Exactly solvable pieces for the mixed-spin (1/2, 1) Heisenberg model on a partly triangle-decorated trellis lattice, J = (1, 1, 1/3, 3/4)

Spins 1/2 (A sites) and 1 (B sites) sit on the infinite trellis lattice with an extra site joined to both ends of each bond of one kind. Its 2D cell has four sites (A1, A2, B1, B2), and A1(1,0) is A1 shifted by (1,0) cells. Each cell's nine bonds form four symmetry classes:
class 1, J₁ = 1: A1–A1(1,0), A2–A2(1,0) (original bonds, making chains)
class 2, J₂ = 1: A1–A2, A1–A2(1,0) (original bonds, making chains)
class 3, J₃ = 1/3: A1–B1, A1–B2, A2–B1(−1,0), A2–B2 (making chains)
class 4, J₄ = 3/4: A1–A2(0,1) (original bonds, making dimers)
H = Σ J Sᵢ·Sⱼ counts each bond once, with ħ = 1. Bound the ground-state energy per site, e.

Decimal bounds are rounded outwards (lower ones down, upper ones up). Gaps and percentages come from the printed numbers.

Let cₖ be the mean of ⟨S·S⟩ over class k. The classes have 1/2, 1/2, 1 and 1/4 bonds per site, so e = (1/2)c₁ + (1/2)c₂ + (1/3)c₃ + (3/16)c₄. An operator inequality on a small piece, averaged over its symmetry copies, constrains c₁, c₂, c₃ and c₄ in any state. Minimizing e under such constraints gives a lower bound. A piece's sites are numbered as listed, and a sum of spins shares its letter with its quantum number.

Single bonds allow −3/4 ≤ c₁, c₂, c₄ ≤ 1/4 for spins 1/2 and 1/2 and −1 ≤ c₃ ≤ 1/2 for spins 1/2 and 1, so e ≥ −235/192, with the optimum c = (−3/4, −3/4, −1, −3/4).

Stars.
(a) On the five-arm star {A1, A2, A1(1,0), A1(−1,0), A2(1,0), A2(0,1)}, K = S₂+…+S₆ and T = S₁+K give S₁·K = (1/2)T(T+1) − (1/2)K(K+1) − 3/8, with minimum −7/4 at (K, T) = (5/2, 2) (next −5/4 at (3/2, 1), then −3/4 at (1/2, 0)). Its bonds 1–3, 1–4 (class 1), 1–2, 1–5 (class 2) and 1–6 (class 4) give 2c₁ + 2c₂ + c₄ ≥ −7/4, which the last optimum's −15/4 violates.
(b) On the six-arm star {A1, A2, A1(1,0), A1(−1,0), A2(1,0), B1, B2}, K = S₂+…+S₇ and T = S₁+K give S₁·K = (1/2)T(T+1) − (1/2)K(K+1) − 3/8, with minimum −5/2 at (K, T) = (4, 7/2) (next −2 at (3, 5/2), then −3/2 at (2, 3/2)). Its bonds 1–3, 1–4 (class 1), 1–2, 1–5 (class 2) and 1–6, 1–7 (class 3) give 2c₁ + 2c₂ + 2c₃ ≥ −5/2, which the last optimum's −5 violates.
(c) On the seven-arm star {A1, A2, A1(1,0), A1(−1,0), A2(1,0), A2(0,1), B1, B2}, K = S₂+…+S₈ and T = S₁+K give S₁·K = (1/2)T(T+1) − (1/2)K(K+1) − 3/8, with minimum −11/4 at (K, T) = (9/2, 4) (next −9/4 at (7/2, 3), then −7/4 at (5/2, 2)). Its bonds 1–3, 1–4 (class 1), 1–2, 1–5 (class 2), 1–7, 1–8 (class 3) and 1–6 (class 4) give 2c₁ + 2c₂ + 2c₃ + c₄ ≥ −11/4, which the last optimum's −23/4 violates.
By (a), (b) and (c), e = (1/12)(2c₁ + 2c₂ + c₄) + (1/16)(2c₁ + 2c₂ + 2c₃) + (5/48)(2c₁ + 2c₂ + 2c₃ + c₄) ≥ −7/48 − 5/32 − 55/192 = −113/192, now at c = (−1/2, −1/4, −1/2, −1/4).

Simplices.
(d) On the triangle {A1, A2, A2(1,0)}, T = S₁+S₂+S₃ gives S₁·S₂ + S₁·S₃ + S₂·S₃ = (1/2)T(T+1) − 9/8, with minimum −3/4 at T = 1/2 (next 3/4 at 3/2). Its bonds 2–3 (class 1) and 1–2, 1–3 (class 2) give c₁ + 2c₂ ≥ −3/4, which the last optimum's −1 violates.
The new optimum also rests on a piece of an earlier kind.
(e) On the five-arm star {A1, A1(1,0), A1(−1,0), A2(0,1), B1, B2}, K = S₂+…+S₆ and T = S₁+K give S₁·K = (1/2)T(T+1) − (1/2)K(K+1) − 3/8, with minimum −9/4 at (K, T) = (7/2, 3) (next −7/4 at (5/2, 2), then −5/4 at (3/2, 1)). Its bonds 1–2, 1–3 (class 1), 1–5, 1–6 (class 3) and 1–4 (class 4) give 2c₁ + 2c₃ + c₄ ≥ −9/4, which the last optimum's −9/4 just meets.
By (a), (e), (c) and (d), e = (1/48)(2c₁ + 2c₂ + c₄) + (1/16)(2c₁ + 2c₃ + c₄) + (5/48)(2c₁ + 2c₂ + 2c₃ + c₄) + (1/8)(c₁ + 2c₂) ≥ −7/192 − 9/64 − 55/192 − 3/32 = −107/192, now at c = (−1/4, −1/4, −1/2, −3/4).

Complete multipartite pieces gain nothing, as c = (−1/4, −1/4, −1/2, −3/4) still satisfies all 4 inequalities kept for these pieces, which aren't listed here.

Pieces with weighted inner bonds.
(f) On the 5-site piece {A1, A1(1,0), A1(−1,0), A2, A2(1,0)}, K = S₄+S₅, L = S₂+S₃+K and T = S₁+L give 2S₁·L + S₄·S₅ = T(T+1) − L(L+1) + (1/2)K(K+1) − 3/2, with minimum −11/4 at (K, L, T) = (0, 1, 1/2) and (1, 2, 3/2) (next −7/4 at (1, 1, 1/2)). Its bonds 1–2, 1–3, 4–5 (class 1) and 1–4, 1–5 (class 2), counted with their weights, give 5c₁ + 4c₂ ≥ −11/4, which the last optimum's −9/4 satisfies.
(g) On the 6-site piece {A1, A1(1,0), A1(−1,0), A2(0,1), A2, A2(1,0)}, K = S₅+S₆, L = S₂+S₃+S₄+K and T = S₁+L give 2S₁·L + S₅·S₆ = T(T+1) − L(L+1) + (1/2)K(K+1) − 3/2, with minimum −13/4 at (K, L, T) = (0, 3/2, 1) and (1, 5/2, 2) (next −9/4 at (0, 1/2, 0) and (1, 3/2, 1)). Its bonds 1–2, 1–3, 5–6 (class 1), 1–5, 1–6 (class 2) and 1–4 (class 4), counted with their weights, give 5c₁ + 4c₂ + 2c₄ ≥ −13/4, which the last optimum's −15/4 violates.
(h) On the 6-site piece {A1, A2(0,1), A2, A1(−1,0), A1(1,0), A2(1,0)}, K = S₃+S₄, L = S₅+S₆, M = S₂+K+L and T = S₁+M give 2S₁·M + S₅·S₆ + S₃·S₄ = T(T+1) − M(M+1) + (1/2)L(L+1) + (1/2)K(K+1) − 9/4, with minimum −3 at (K, L, M, T) = (0, 0, 1/2, 0), (0, 1, 3/2, 1) and (1, 1, 5/2, 2) (next −2 at (0, 1, 1/2, 0) and (1, 1, 3/2, 1)), up to swapping like groups of sites. Its bonds 1–4, 1–5 (class 1), 1–3, 1–6, 3–4, 5–6 (class 2) and 1–2 (class 4), counted with their weights, give 4c₁ + 6c₂ + 2c₄ ≥ −3, which the last optimum's −4 violates.
(i) On the 8-site piece {A1, A1(1,0), A1(−1,0), A2(0,1), A2, B2, A2(1,0), B1}, K = S₅+S₆, L = S₇+S₈, M = S₂+S₃+S₄+K+L and T = S₁+M give 3S₁·M + S₇·S₈ + S₅·S₆ = (3/2)T(T+1) − (3/2)M(M+1) + (1/2)L(L+1) + (1/2)K(K+1) − 31/8, with minimum −29/4 at (K, L, M, T) = (1/2, 1/2, 5/2, 2), (1/2, 3/2, 7/2, 3) and (3/2, 3/2, 9/2, 4) (next −23/4), up to swapping like groups of sites. Its bonds 1–2, 1–3 (class 1), 1–5, 1–7 (class 2), 1–6, 1–8, 5–6, 7–8 (class 3) and 1–4 (class 4), counted with their weights, give 6c₁ + 6c₂ + 8c₃ + 3c₄ ≥ −29/4, which the last optimum's −37/4 violates.
By (f), (g), (h) and (i), e = (5/224)(5c₁ + 4c₂) + (3/224)(5c₁ + 4c₂ + 2c₄) + (1/56)(4c₁ + 6c₂ + 2c₄) + (1/24)(6c₁ + 6c₂ + 8c₃ + 3c₄) ≥ −55/896 − 39/896 − 3/56 − 29/96 = −619/1344, now at c = (−13/28, −3/28, −43/112, −1/4).

Trial states give upper bounds.
Point the spins in a plane, with A1 at 0°, A2 at 90°, B1 at 135°, B2 at 225°, and turn them by 165° and 90° per cell along the two axes. Then c₁ = (1/4)cos 165°, c₂ = (1/8)cos 90° + (1/8)cos 105°, c₃ = (1/8)cos 120° + (3/8)cos 135° and c₄ = (1/4)cos 180°, so e ≤ −0.2930.
Put A2 and B1 down and A1 and B2 up, reversing with each step along the first axis. Then 2 of 2, 1 of 2, 3 of 4 and 1 of 1 bonds are antiparallel, so c = (−1/4, 0, −1/4, −1/4) and e ≤ −49/192 < −0.2552.
On each antiparallel bond, with i up and j down, now apply exp(−2iθ SˣᵢSʸⱼ), and write s = sin θ, u = cos θ. These gates commute, and a partner of spin S shortens a site's mean spin by u^(2S). Summing 2S over a site's partners gives m = 6 (A1), 8 (A2), 2 (B1) and 1 (B2). With g = uᵐ⁻¹, a gated bond's ⟨S·S⟩ is multiplied by gᵢgⱼ + s(gᵢ + gⱼ), and any other's by u^(2S) for each partner that its ends don't share:
  c₁ = −(1/8)u¹⁰ − (1/8)u¹⁴ − (1/4)su⁵ − (1/4)su⁷
  c₂ = (1/8)u⁶ − (1/8)u¹² − (1/8)su⁵ − (1/8)su⁷
  c₃ = (1/8)u⁵ − (1/8)u⁶ − (1/8)u⁷ − (1/8)u⁸ − (1/8)s − (1/4)su − (1/8)su⁵ − (1/4)su⁷
  c₄ = −(1/4)u¹² − (1/4)su⁵ − (1/4)su⁷
At s = 0.2, c ≈ (−0.2843, −0.0315, −0.3522, −0.2842) and e ≤ −0.3285.

Each row keeps the pieces above it, except in the last column. Gaps run from the exact fractions above to the −0.3285 of the gated state, relative to its magnitude.
pieces added | inequalities kept for these pieces (the strongest for each left side) | e ≥ | gap | e ≥ from these and single bonds
single bonds | 8 | −1.2240 | 273% | −1.2240
stars | 36 | −0.5886 | 79% | −0.5886
simplices | 2 | −0.5573 | 70% | −0.8073
complete multipartite pieces | 4 | −0.5573 | 70% | −0.8073
pieces with weighted inner bonds | 101 | −0.4606 | 40% | −0.4606
The last column also rests on:
  c₂ + 2c₃ ≥ −7/4, from equal weights on the triangle {A1, A2, B2}
  2c₁ + 2c₂ ≥ −2, from equal weights on the square {A1, A2, A1(−1,0), A2(1,0)} (opposite corners first)
  2c₁ + 2c₂ + 2c₃ ≥ −3, from equal weights on the complete bipartite graph of 2 + 3 sites {A1, A2, A1(−1,0), A2(1,0), B2}
  for simplices, e = (1/3)c₁ + (3/16)c₄ + (1/6)(c₁ + 2c₂) + (1/6)(c₂ + 2c₃) ≥ −1/4 − 9/64 − 1/8 − 7/24 = −155/192
  for complete multipartite pieces, e = (3/16)c₄ + (1/12)(2c₁ + 2c₂) + (1/6)(2c₁ + 2c₂ + 2c₃) ≥ −9/64 − 1/6 − 1/2 = −155/192
Of the inequalities kept in all rows together, 131 aren't printed above, as no bound in the table needs them.

So −0.4606 ≤ e ≤ −0.3285. The gated state leaves slack 1.2025 in (f), 1.1341 in (g), 1.1054 in (h) and 1.6850 in (i). Multiplied by 5/224, 3/224, 1/56 and 1/24, that is 20%, 11%, 15% and 53% of the gap of 0.1321 (99% in all, owing to rounding). With e ≤ −0.3285, single bonds and the lettered inequalities force c₂ ≥ −0.500; −0.874 ≤ c₃ ≤ 0.013.

Varying J₃ alone also uses:
  c₁ − 4c₂ ≥ −3/4, from weights 1 (2–3) and −2 (1–2, 1–3) on the triangle {A1, A2, A2(1,0)}
  6c₂ + 8c₃ ≥ −5, from weights 3 (1–2, 1–3, 1–4, 1–5) and 1 (2–3, 4–5) on the bow tie {A1, A2, B2, A2(1,0), B1}
  6c₂ + 8c₃ + 3c₄ ≥ −23/4, from weights 3 (1–2, 1–3, 1–4, 1–5, 1–6) and 1 (3–4, 5–6) on the 6-site piece {A1, A2(0,1), A2, B2, A2(1,0), B1}
  6c₁ + 6c₂ + 8c₃ ≥ −13/2, from weights 3 (1–2, 1–3, 1–4, 1–5, 1–6, 1–7) and 1 (4–5, 6–7) on the 7-site piece {A1, A1(1,0), A1(−1,0), A2, B2, A2(1,0), B1}
The bound is then a broken line:
J₃ | optimal c | e ≥
0 to 2/3 | (−13/28, −3/28, −43/112, −1/4) | −149/448 − (43/112)J₃
2/3 to 2 | (−1/4, 1/8, −23/32, −1/4) | −7/64 − (23/32)J₃